7 to 44 fermions held together by anharmonic springs in two dimensions

N identical fermions move in the two-dimensional continuum at zero total momentum, with H = Σpᵢ²/2m + Σv(rᵢⱼ) over all pairs and v(r) = r² + r⁴. Units are ħ = m = 1. They have three spin states. Bound the bottom E of the spectrum when these hold 3 + 2 + 2, 3 + 3 + 3, 8 + 8 + 7 or 15 + 15 + 14 particles.

Bounds are rounded outwards (lower ones down, upper ones up), with each boson energy in the summary rounded up. Gaps come from the printed numbers.

Pairs. At zero total momentum H is the sum over pairs of ap² + v with a = 2/N (Hall–Post), so an even pair is above that operator's lowest even level, and an odd pair above its lowest odd one. Even pairs outnumber odd ones by at most Σ(column − row) over the Young diagram whose columns are the spin populations.
Stars. H is also half the sum, over each choice of a central particle, of the others moving independently around it in ap² + v with a = 1/(N − 1) (Lévy-Leblond). They must fill its levels by Pauli's rule. Let Fₙ be the sum of the lowest n states; labels such as 1p count the levels within a partial wave. A spin state with n particles then contributes [(N − n)Fₙ + nFₙ₋₁]/2.
Upper bounds come from determinants of oscillator orbitals, the lowest being exp(−r²/2s), filled in the order x, y, xx, xy, …. With Q quanta, their internal kinetic energy is (Q + (N − 1))/2s, and their potential energy is a sum of Talmi integrals Iₖ, the means of v in the densities r²ᵏ exp(−r²/2s). As v is convex in r², any tangent α + λr² lies below it, and that solvable problem bounds E from the same side (envelope theory).

N = 3 + 2 + 2. At a = 2/7 the even and odd levels are at least 1.404 and 3.026. The diagram gives 1, so at least 10 of the 21 pairs are odd, and E ≥ 11 × 1.404 + 10 × 3.026 ≥ 45.70. At a = 1/6 the lowest states are at or above 1.027 (1s) and 2.199 (1p ×2), so E ≥ 2 F₃ + 6.5 F₂ + 2 F₁ = 2 × 5.425 + 6.5 × 3.226 + 2 × 1.027 ≥ 33.87. The determinant has Q = 4 and ⟨H⟩ = 5/s + (39/4)I₀ + (17/2)I₁ + (11/4)I₂. At s = 0.158, I₀, I₁, … ≈ 0.515712, 1.23114, 2.14627, so ⟨H⟩ ≈ 31.65 + 21.40 and E ≤ 53.05. The tangent at r = 0.775 has α ≈ −0.3608 and λ ≈ 2.201, so E ≥ 21α + 10√(14λ) ≥ 47.93.

N = 3 + 3 + 3. At a = 2/9 the even and odd levels are at least 1.213 and 2.606. The diagram gives 0, so at least 18 of the 36 pairs are odd, and E ≥ 18 × 1.213 + 18 × 2.606 ≥ 68.74. At a = 1/8 the lowest states are at or above 0.871 (1s) and 1.858 (1p ×2), so E ≥ 9 F₃ + 4.5 F₂ = 9 × 4.587 + 4.5 × 2.729 ≥ 53.56. The determinant has Q = 6 and ⟨H⟩ = 7/s + 15I₀ + 15I₁ + 6I₂. At s = 0.142, I₀, I₁, … ≈ 0.4453, 1.052, 1.820, so ⟨H⟩ ≈ 49.30 + 33.38 and E ≤ 82.68. The tangent at r = 0.752 has α ≈ −0.3198 and λ ≈ 2.131, so E ≥ 36α + 14√(18λ) ≥ 75.19.

N = 8 + 8 + 7. At a = 2/23 the even and odd levels are at least 0.709 and 1.505. The diagram gives −55, so at least 154 of the 253 pairs are odd, and E ≥ 99 × 0.709 + 154 × 1.505 ≥ 301.9. At a = 1/22 the lowest states are at or above 0.493 (1s), 1.038 (1p ×2), 1.624 (1d ×2), 1.670 (2s) and 2.245 (1f ×2), so E ≥ 15 F₈ + 16 F₇ + 3.5 F₆ = 15 × 11.977 + 16 × 9.732 + 3.5 × 7.487 ≥ 361.5. The determinant has Q = 39 and ⟨H⟩ = 30.5/s + ⟨V⟩. At s = 0.0891, ⟨H⟩ ≈ 342.3 + 233.9 and E ≤ 576.2. The tangent at r = 0.748 has α ≈ −0.3130 and λ ≈ 2.119, so E ≥ 253α + 61√(46λ) ≥ 523.0.

N = 15 + 15 + 14. At a = 1/22 the even and odd levels are at least 0.493 and 1.038. The diagram gives −258, so at least 602 of the 946 pairs are odd, and E ≥ 344 × 0.493 + 602 × 1.038 ≥ 794.4. At a = 1/43 the lowest states are at or above 0.341 (1s), 0.712 (1p ×2), 1.107 (1d ×2), 1.134 (2s), 1.523 (1f ×2), 1.571 (2p ×2), 1.959 (1g ×2), 2.024 (2d ×2) and 2.046 (3s), so E ≥ 29 F₁₅ + 30 F₁₄ + 7 F₁₃ = 29 × 21.313 + 30 × 19.267 + 7 × 17.243 ≥ 1316.7. The determinant has Q = 116 and ⟨H⟩ = 79.5/s + ⟨V⟩. At s = 0.0652, ⟨H⟩ ≈ 1219.33 + 838.38 and E ≤ 2057.8. The tangent at r = 0.739 has α ≈ −0.29825 and λ ≈ 2.0922, so E ≥ 946α + 159√(88λ) ≥ 1875.3.

Summary. The first bound puts every pair in the even level. The gap is between the best lower bound and the upper one, relative to the trial state's kinetic energy.
N | no Pauli rule | parity | stars | envelope | upper bound | gap
3 + 2 + 2 | 29.48 | 45.70 | 33.87 | 47.93 | 53.05 | 16% (envelope)
3 + 3 + 3 | 43.66 | 68.74 | 53.56 | 75.19 | 82.68 | 15% (envelope)
8 + 8 + 7 | 179.3 | 301.9 | 361.5 | 523.0 | 576.2 | 16% (envelope)
15 + 15 + 14 | 466.3 | 794.4 | 1316.7 | 1875.3 | 2057.8 | 15% (envelope)
Subtracting the energy of a Gaussian state of as many bosons proves that antisymmetry costs at least 47.93 − 29.64 = 18.29 for N = 7, 75.19 − 43.89 = 31.30 for N = 9, 523.0 − 180.2 = 342.8 for N = 23 and 1875.3 − 468.3 = 1407.0 for N = 44.